Young-diagram inequalities for an SU(3) strip with three sites, two triangles and one square per cell

For each n ∈ ℤ, the sites aₙ, bₙ and cₙ have three states (colours), P swaps two sites, and

H = Σₙ [P(aₙ, bₙ) + P(aₙ, cₙ) + P(cₙ, aₙ₊₁) + 2 [P(aₙ, aₙ₊₁) + P(bₙ, bₙ₊₁)] + P(cₙ, cₙ₊₁)].

Bound the ground-state energy per cell, e, in exact rationals.

Bounds are rounded outwards (lower ones down, upper ones up), but values after ≈ are rounded to the nearest. The gap and percentages come from the printed bounds.

Averaged over n, let x = ⟨P(aₙ, bₙ)⟩, y = ⟨P(aₙ, cₙ) + P(cₙ, aₙ₊₁)⟩/2, z = ⟨P(aₙ, aₙ₊₁)⟩, u = ⟨P(bₙ, bₙ₊₁)⟩ and v = ⟨P(cₙ, cₙ₊₁)⟩, so that e = x + 2y + 2z + 2u + v. A block here is two groups of sites, with one coupling inside each and one between them. The sum P(A) of all swaps in a group equals Σ(column − row) over the boxes of its Young diagram, which has at most three rows and is written by row lengths. The swaps across are P(A; B) = P(A ∪ B) − P(A) − P(B), and α⊗β → γ gives the diagrams of A, B and A ∪ B. A block's lowest level, averaged over its images under the lattice's symmetries, is a linear inequality on the means, and a linear program combines these.

Single bonds give x ≥ −1, y ≥ −1, z ≥ −1, u ≥ −1 and v ≥ −1, so e ≥ −1 − 2 − 2 − 2 − 1 = −8. Such blocks of three gain nothing in x, y, z, u and v alone.

Blocks of four sites:
- P(a₁, b₂; b₁, a₂) is least for [11]⊗[2] → [211], at −2 + 1 − 1 = −2, tied with [2]⊗[11] → [211] and [2]⊗[2] → [22], so 2x + z + u ≥ −2 (the last optimum had −4).
- P(c₁, a₃; a₂, c₂) is least for [11]⊗[2] → [211], at −2 + 1 − 1 = −2, tied with [2]⊗[11] → [211] and [2]⊗[2] → [22], so 2y + z + v ≥ −2 (was −4).
Then e = (1/2)(2x + z + u) + (2y + z + v) + (1/2)z + (3/2)u ≥ −1 − 2 − 1/2 − 3/2 = −5. An optimal point is x = 0, y = 0, z = −1, u = −1, v = −1. Such blocks of five or six gain nothing in x, y, z, u and v alone.

All two-group blocks of up to six among seven consecutive sites (ordered a₁, b₁, c₁, a₂, …), with 13 unknowns, stay at −5.

From above, take products of antisymmetrized blocks. A swap is −1 inside one, and between blocks its mean is the chance of equal colours. Periods of 1, 2, 3 and 4 cells were searched.
- Single sites, repeated every three cells: give colour 1 to a₁, b₂, c₂, colour 2 to b₁, c₁, a₃ and colour 3 to a₂, b₃, c₃. Then x = 0, y = 0, z = 0, u = 0 and v = 0, so e ≤ 0.
- Pairs, repeated every three cells: antisymmetrize a₁a₂ in colours {1, 2}, b₂b₃ in colours {1, 2} and c₂c₃ in colours {1, 2}; give colour 3 to b₁, c₁, a₃. Then x = (2×0 + 1/2)/3 = 1/6, y = (4×0 + 2×1/2)/6 = 1/6, z = (−1 + 2×0)/3 = −1/3, u = (2×0 − 1)/3 = −1/3 and v = (2×0 − 1)/3 = −1/3, so e ≤ −7/6 ≈ −1.1667.
- Up to three sites, repeated every three cells: antisymmetrize a₁c₁a₂ in a singlet, b₁b₂b₃ in a singlet and c₂a₃c₃ in a singlet. Then x = 1/3, y = (−4×1 + 2×1/3)/6 = −5/9, z = (−1 + 2×1/3)/3 = −1/9, u = (−2×1 + 1/3)/3 = −5/9 and v = (2×1/3 − 1)/3 = −1/9, so e ≤ −20/9 ≈ −2.2222.

Numerically, weighted clusters of 9 sites certify e ≥ −4.441 (1 s for the best cluster tried), and a matrix-product state of bond dimension 32 certifies e ≤ −3.007 (5 s). The gap between the rational bounds −5 and −20/9 is 2.78, about 49% of the best upper bound's depth below the infinite-temperature energy of 8/3.

The matrix-product state has x = 0.054, y = −0.300, z = −0.427, u = −0.630 and v = −0.350 (uncertified).

With coupling J on the x, y and v bonds, e = Jx + 2Jy + 2z + 2u + Jv. Other blocks then matter too:
- P(c₁, a₂, a₃, c₃; c₂) is least for [22]⊗[1] → [221], at −2 − 0 = −2, tied with [31]⊗[1] → [311], so y + v ≥ −1.
- P(b₁, a₂, b₃; b₂) is least for [21]⊗[1] → [211], at −2 − 0 = −2, so x + 2u ≥ −2.
- P(a₁, c₁, b₂, c₂, a₃; a₂) is least for [32]⊗[1] → [321], at 0 − 2 = −2, tied with [41]⊗[1] → [411], so x + 2y + 2z ≥ −2.
- P(c₁, b₂, c₂; a₂) is least for [21]⊗[1] → [211], at −2 − 0 = −2, so x + 2y ≥ −2.

J | optimal x, y, z, u, v | e ≥
0 to 2 | 0, 0, −1, −1, −1 | −4 − J
2 to 8 | −2/3, −2/3, 0, −2/3, −1/3 | −4/3 − (7/3)J